Bounds on the magnetization curve of the spin-1/2 Heisenberg antiferromagnet on the bilayer honeycomb lattice, J = (1, 1/2)

Spins 1/2 sit on the infinite bilayer honeycomb lattice. Its 2D cell has four sites (A1 to A4), and A2(−1,0) is A2 shifted by (−1,0) cells. Each cell's eight bonds form two symmetry classes:
class 1, J₁ = 1: A1–A2, A1–A2(−1,0), A1–A2(0,−1), A3–A4, A3–A4(1,0), A3–A4(0,1) (in a layer, making separate nets)
class 2, J₂ = 1/2: A1–A4, A2–A3 (rungs, making dimers)
H = Σ J Sᵢ·Sⱼ − h Σ Sᶻᵢ counts each bond once, with ħ = 1. Bound the ground-state energy per site e at every h ≥ 0, and the field h* at which all spins become polarized.

Decimal bounds and ranges are rounded outwards (lower ends down, upper ends up). Gaps and the trial energy's size come from the rounded bounds.

Let c₁, c₂ be the mean of ⟨S·S⟩ over each class, and m that of ⟨Sᶻ⟩. Then e = (3/2)c₁ + (1/4)c₂ − hm. A piece with total spin T has Tᶻ ≤ T, so any rising line under its levels, plotted against T, is an operator inequality in Tᶻ. Averaged over the piece's symmetry copies, it holds for these means in any state. S₁, S₂, … are a piece's spins as listed, and a sum of spins shares its letter with its quantum number.

The bond A1–A2 has levels −3/4, 1/4 at T = 0, 1, so c₁ ≥ max[−3/4, 2m − 3/4].
The bond A1–A4 likewise gives c₂ ≥ max[−3/4, 2m − 3/4].
(a) On the four-arm star {A1, A2, A4, A2(−1,0), A2(0,−1)}, K = S₂+S₃+S₄+S₅ and T = S₁+K give S₁·K = (1/2)T(T+1) − (1/2)K(K+1) − 3/8. Its lowest level for each T is −1, −3/2, 1 at T = 1/2, 3/2, 5/2, and Tᶻ averages to 5m. So
  3c₁ + c₂ ≥ max[−3/2, (25/2)m − 21/4].
(b) On the three-arm star {A1, A2, A2(−1,0), A2(0,−1)}, K = S₂+S₃+S₄ and T = S₁+K give S₁·K = (1/2)T(T+1) − (1/2)K(K+1) − 3/8. Its lowest level for each T is −3/4, −5/4, 3/4 at T = 0, 1, 2, and Tᶻ averages to 4m. So
  3c₁ ≥ max[−5/4, 8m − 13/4].

Minimizing e under these, with c₁ ≤ 1/4, c₂ ≤ 1/4 and |m| ≤ 1/2, gives a broken line:
h | optimal c₁, c₂ | optimal m | e ≥
0 to 3/2 | −5/12, −1/4 | 1/6 | −11/16 − (1/6)h
3/2 to 7/2 | −3/8, −3/8 | 3/16 | −21/32 − (3/16)h
above 7/2 | 1/4, 1/4 | 1/2 | 7/16 − (1/2)h
As e is concave in h, and its slope is at least −1/2, only the corners need proof, each by a positive combination of the inequalities:
  h = 0: e = (1/4)(3c₁ + c₂) + (3/4)c₁ ≥ −3/8 − 5/16 = −11/16
  h = 3/2: e = (3/4)(c₁ − 2m) + (1/4)(3c₁ + c₂) ≥ −9/16 − 3/8 = −15/16
  h = 7/2: e = (3/2)(c₁ − 2m) + (1/4)(c₂ − 2m) ≥ −9/8 − 3/16 = −21/16

Trial states give upper bounds. In the cone state the spins have azimuth 0° at A1, 180° at A2, 0° at A3, 180° at A4 in every cell, and one polar angle θ. So e ≤ −(7/16) sin²θ + (7/16) cos²θ − (1/2)h cos θ, which is least at cos θ = (2/7)h, up to 1.
State 1 has A1 and A3 down and the rest up: c₁ = −1/4, c₂ = −1/4 and m = 0, so e ≤ −7/16.
State 2 has all spins up: c₁ = 1/4, c₂ = 1/4 and m = 1/2, so e ≤ 7/16 − (1/2)h.

The pieces are added one at a time below. Gaps are relative to 0.437, the size of the trial energy at h = 0. The last column is what the inequalities allow once e is at most the trial energy, before that is rounded.
h | e ≥ from bonds | with (a) | with (b) | e ≤ | gap | m over its saturated value
0 | −1.313 | −0.813 | −0.688 | −0.437 (state 1) | 57% | ≤ 0.50
0.5 | −1.313 | −0.855 | −0.771 | −0.455 (cone) | 72% | ≤ 0.58
1 | −1.313 | −0.896 | −0.855 | −0.508 (cone) | 79% | ≤ 0.65
1.5 | −1.313 | −0.938 | −0.938 | −0.598 (cone) | 78% | ≤ 0.72
2 | −1.313 | −1.032 | −1.032 | −0.723 (cone) | 71% | 0.03 to 0.79
2.5 | −1.313 | −1.125 | −1.125 | −0.883 (cone) | 55% | 0.15 to 0.86
3 | −1.313 | −1.219 | −1.219 | −1.080 (cone) | 32% | 0.26 to 0.93

Above h = 7/2 the lower bound equals the polarized state's energy, so h* ≤ 7/2 = 3.5. The cone is lower than that state up to h = 7/2. So h* = 7/2 exactly.